Rydberg blockade on an elongated triangular gyrobicupola, at detuning Δ = 1

Among 18 atoms, the blockaded pairs are the path 1–2–…–6, the path 7–8–…–12, 1–6, 1–7, 1–13, 2–8, 2–13, 3–9, 3–14, 4–10, 4–14, 5–11, 5–15, 6–12, 6–15, 7–12, 7–18, 8–16, 9–16, 10–17, 11–17, 12–18, 13–14, 13–15, 14–15, 16–17, 16–18, 17–18. No such pair may be doubly excited. In units of half the Rabi frequency, H = −Σ σˣᵢ − Δk on the allowed configurations, where k counts excited atoms and Δ = 1. Bound the lowest energy E₀.

Bounds, including those on Hψ/ψ, ⟨k⟩ and the cliques' levels, are rounded outwards (lower ones down, upper ones up). Widths come from the printed bounds.

Keeping the blockade only inside the cliques {1,2,13}, {3,4,14}, {5,6,15}, {7,12,18}, {8,9,16}, {10,11,17} enlarges the space, which can only lower the energy. Each clique is then a superatom whose drive grows as √size, with lowest level −(1 + √(1 + 4×3))/2 > −2.303, so E₀ ≥ −6×2.303 = −13.818.

Off-diagonal elements are ≤ 0, so E₀ ≥ min Hψ/ψ for any ψ > 0 (Barta). The N(k) configurations with k excitations leave at most F(k) atoms free to be excited. Take ψ = 0.77ᵏ. Then Hψ/ψ (last column) is lowest for an excited set that leaves the most free:
k | N | such a set | its free atoms | F | −k/0.77 − k − 0.77F ≥
0 | 1 | {} | {1…18} | 18 | −13.86
1 | 18 | {1} | {3,4,5,8…12,14…18} | 13 | −12.31
2 | 117 | {1,8} | {3,4,5,10,11,12,14,15,17,18} | 10 | −12.3
3 | 340 | {1,3,8} | {5,10,11,12,15,17,18} | 7 | −12.29
4 | 450 | {1,3,8,15} | {10,11,12,17,18} | 5 | −13.05
5 | 252 | {1,3,5,8,10} | {12,18} | 2 | −13.04
6 | 50 | {1,3,5,8,10,12} | {} | 0 | −13.8
So this ψ gives E₀ ≥ −13.86. From above, ψ = 0.8ᵏ weights the rows by N×0.64ᵏ ≈ 1, 11.5, 47.9, 89.1, 75.5, 27.1, 3.44. The unrounded weights give ⟨k⟩ ≥ 3.258, so E₀ ≤ −(1 + 2/0.8)⟨k⟩ ≤ −11.40.

Now let ψ be any function of k. Barta gives E₀ ≥ −12.76 if every ratio r(k) = ψ(k+1)/ψ(k) has F(k)r(k) ≤ 12.76 − k − k/r(k−1). Rounding each down:
  r(0) = 12.76/18 → 0.708
  r(1) = (12.76 − 1 − 1/0.708)/13 → 0.795
  r(2) = (12.76 − 2 − 2/0.795)/10 → 0.824
  r(3) = (12.76 − 3 − 3/0.824)/7 → 0.874
  r(4) = (12.76 − 4 − 4/0.874)/5 → 0.836
  r(5) = (12.76 − 5 − 5/0.836)/2 → 0.889
and finally 12.76 − 6 − 6/0.889 ≈ 0.011 ≥ 0. This is a tridiagonal eigenproblem with squared off-diagonals (k+1)F(k) = 18, 26, 30, 28, 25, 12. Rayleigh's upper bound replaces F(k) by its mean (k+1)N(k+1)/N(k), giving 18, 2²×117/18 ≈ 26.0, 3²×340/117 ≈ 26.2, 4²×450/340 ≈ 21.2, 5²×252/450 ≈ 14.0, 6²×50/252 ≈ 7.14.

Barta's and Rayleigh's bounds, each optimized separately, with parameters counted after symmetry and widths relative to the 5.6384 that driving provably gains below −6:
  ψ(k), from the two tridiagonal eigenvalues (6 parameters): [−12.7569, −11.4621], 23%
  a factor per excited atom (2 parameters): [−13.8167, −11.4201], 43%
  × a function of k (7 parameters): [−12.7569, −11.4773], 23%
  × a factor per free atom (9 parameters): [−12.0620, −11.6169], 7.9%
  × second-neighbour pair factors (13 parameters): [−11.9497, −11.6200], 5.8%
  eigenvector (all 1228 configurations): [−11.6385, −11.6384]

Eigenvectors also give E₀ ≥ −10.7925 at Δ = 0.75 and −12.5662 at 1.25. By concavity in Δ, the ground state's ⟨k⟩ lies between 4(11.6384 − 10.7925) = 3.3836 and 4(12.5662 − 11.6384) = 3.7112.